A one-dimensional cluster ABCD with contact forces

The real line holds one particle A of mass 3, one particle B of mass 2, one particle C of mass 2 and a fixed centre D. H = Σpᵢ²/2mᵢ + Σgᵢⱼδ(xᵢ − xⱼ) over six pairs (ħ = 1), where g(AB) = −2, g(AC) = −4, g(AD) = −1, g(BC) = 0, g(BD) = 1 and g(CD) = −1. Is ABCD stable, and where is the bottom E of its spectrum?

Decimal bounds, including those on the margin of stability, are rounded outwards (lower ones down, upper ones up). Percentages come from the printed bounds.

A pair of reduced mass μ has the cusp exp(−κ|x|), with κ = −μg: κ(AB) = 2 × 6/5 = 12/5, κ(AC) = 4 × 6/5 = 24/5, κ(AD) = 1 × 3 = 3, κ(BC) = 0 × 1 = 0, κ(BD) = −1 × 2 = −2 and κ(CD) = 1 × 2 = 2. So AB is bound at −½ × 12/5 × 2 = −12/5, AC is bound at −½ × 24/5 × 4 = −48/5, AD is bound at −½ × 3 × 1 = −3/2 and CD is bound at −½ × 2 × 1 = −1.

Share each particle's kinetic energy equally among its attractive pairs (three for A, one for B, two for C), which then have reduced masses μ(AB) = 18/11, μ(AC) = 36/13, μ(AD) = 9 and μ(CD) = 4. Dropping the BD repulsion leaves E ≥ −Σμg²/2 = −9131/286 ≥ −31.9266.

Barta: E is at least the least Hψ/ψ of any positive ψ. The product ψ of the six cusps cancels every δ, and decays in each gap at the rate a = Σκ of the pairs spanning it. With vᵢ = −∂ᵢ ln ψ/mᵢ, the twelve orderings up to reflection have
ordering | a | v | Hψ/ψ = −Σ½mv² | probability
ABCD | 51/5, 29/5, 3 | −17/5, 11/5, 7/5, 0 | −1207/50 | 0.0120
ABDC | 51/5, 29/5, 34/5 | −17/5, 11/5, 0, 17/5 | −1687/50 | 0.0053
ACBD | 51/5, 37/5, 3 | −17/5, 7/5, 11/5, 0 | −1207/50 | 0.0094
ACDB | 51/5, 37/5, 2/5 | −17/5, 7/5, 0, 1/5 | −967/50 | 0.0708
ADBC | 51/5, 36/5, 34/5 | −17/5, 0, 1/5, 17/5 | −1447/50 | 0.0043
ADCB | 51/5, 36/5, 2/5 | −17/5, 0, 17/5, 1/5 | −1447/50 | 0.0728
BACD | 2/5, 29/5, 3 | −1/5, −9/5, 7/5, 0 | −343/50 | 0.3073
BADC | 2/5, 29/5, 34/5 | −1/5, −9/5, 0, 17/5 | −823/50 | 0.1356
BCAD | 2/5, 36/5, 3 | −1/5, −17/5, 7/5, 0 | −727/50 | 0.2475
BDAC | 2/5, 37/5, 34/5 | −1/5, 0, 1/5, 17/5 | −583/50 | 0.1062
CABD | 34/5, 37/5, 3 | −17/5, −1/5, 11/5, 0 | −823/50 | 0.0142
CBAD | 34/5, 36/5, 3 | −17/5, −1/5, 7/5, 0 | −727/50 | 0.0146
The least value, in ABDC, proves E ≥ −1687/50 = −33.7400. The probabilities go as 1/Πa, and averaging with their unrounded values gives E ≤ −13.9200.

The v need not be a gradient. Squaring ∂ᵢ + mᵢvᵢ proves E ≥ −max Σ½mv² whenever the separation speeds of two neighbours, before and after their exchange, add up to at least −2g: 4 for AB, 8 for AC, 2 for AD, 0 for BC, −2 for BD and 2 for CD. The centre D keeps v = 0. The optimum rounds to this, with v reversed and negated in mirror images.
ordering | v | Σ½mv²
ABCD | −3.26, 0.99, 0.34, 0 | 17.0371
ABDC | −2.23, 2.03, 0, 2.34 | 17.05585
ACBD | −2.6, 1.5, 2.15, 0 | 17.0125
ACDB | −3.3, 0.81, 0, 0.15 | 17.0136
ADBC | −2.84, 0, 0.03, 2.22 | 17.0277
ADCB | −2.42, 0, 2.81, 0.62 | 17.0651
BACD | −2.35, −2.6, 1.16, 0 | 17.0081
BADC | −1.52, −1.78, 0, 3.16 | 17.0486
BCAD | −1.48, −3.82, 0.42, 0 | 17.0474
BDAC | −0.25, 0, 0.22, 4.11 | 17.0272
CABD | −3.41, 0.49, 2.25, 0 | 17.05075
CBAD | −3.74, −1.4, 0.84, 0 | 17.006
In BADC, for instance, BA has −0.26 + 4.26 = 4 with ABDC, AD has 1.78 + 0.22 = 2 with BDAC and DC has 3.16 − 1.16 = 2 with BACD. Hence E ≥ −17.0651.

For an upper bound, let the rate in a gap depend freely on the two groups that it separates: a = 9.3 for A–BCD, 1.9 for B–ACD, 7 for C–ABD, 5.9 for D–ABC, 8.1 for AB–CD, 8 for AC–BD and 8.3 for AD–BC.
ordering | probability | v | Σ½mv² | contacts Σga
ABCD | 0.0328 | −3.1, 0.6, 1.1, 0 | 15.99 | −18.6 − 5.9 = −24.5
ABDC | 0.0277 | −3.1, 0.6, 0, 3.5 | 27.03 | −18.6 + 8.1 − 7 = −17.5
ACBD | 0.0332 | −3.1, 0.65, 1.05, 0 | 15.94 | −37.2 + 5.9 = −31.3
ACDB | 0.1032 | −3.1, 0.65, 0, 0.95 | 15.74 | −37.2 − 8 + 1.9 = −43.3
ADBC | 0.0270 | −3.1, 0, 0.65, 3.5 | 27.09 | −9.3 + 8.3 = −1
ADCB | 0.0995 | −3.1, 0, 3.2, 0.95 | 25.56 | −9.3 − 8.3 = −17.6
BACD | 0.1606 | −0.95, −31/15, 1.1, 0 | 8.519 | −3.8 − 32.4 − 5.9 = −42.1
BADC | 0.1354 | −0.95, −31/15, 0, 3.5 | 19.56 | −3.8 − 8.1 − 7 = −18.9
BCAD | 0.1568 | −0.95, −3.2, 0.8, 0 | 12.10 | −33.2 − 5.9 = −39.1
BDAC | 0.1371 | −0.95, 0, 1/3, 3.5 | 13.32 | 1.9 − 8 − 28 = −34.1
CABD | 0.0441 | −3.5, −1/3, 1.05, 0 | 13.52 | −28 − 16 + 5.9 = −38.1
CBAD | 0.0426 | −3.5, −0.65, 0.8, 0 | 13.63 | −16.6 − 5.9 = −22.5
The unrounded entries give E ≤ −15.7243, and sums of 3, 8 and 24 such functions give −15.7967, −16.0475 and −16.1511 (1.0 s).

Against E ≤ −16.1511, relative gaps are 98% for shared kinetic energy, 109% for Barta and 5.5% for the unrounded v, whose bound is −17.0361 (30 ms). Dropping the BD repulsion lowers that to −18.343. Uncertified, the optimum's multipliers (and the trial state) give probability 0.128 (0.146) to BDAC, 0.136 (0.142) to BADC and 0.099 (0.133) to BCAD, the trial state's three likeliest orderings, while ⟨δ⟩ is 2.42 (1.98) for AB, 5.24 (5.18) for AC, 4.74 (4.63) for AD, 1.54 (1.49) for BC, 0.52 (1.22) for BD and 4.05 (4.00) for CD.

The same bound on the fragments gives thresholds of at least −15.1424 for B + ACD, at least −12.3445 for D + ABC, −48/5 for AC + BD, at least −3.8088 for C + ABD, −17/5 for AB + CD, −3/2 for AD + BC and at least −1.0001 for A + BCD. So ABCD is stable, by at least 1.0087, or about 6.2% of |E|.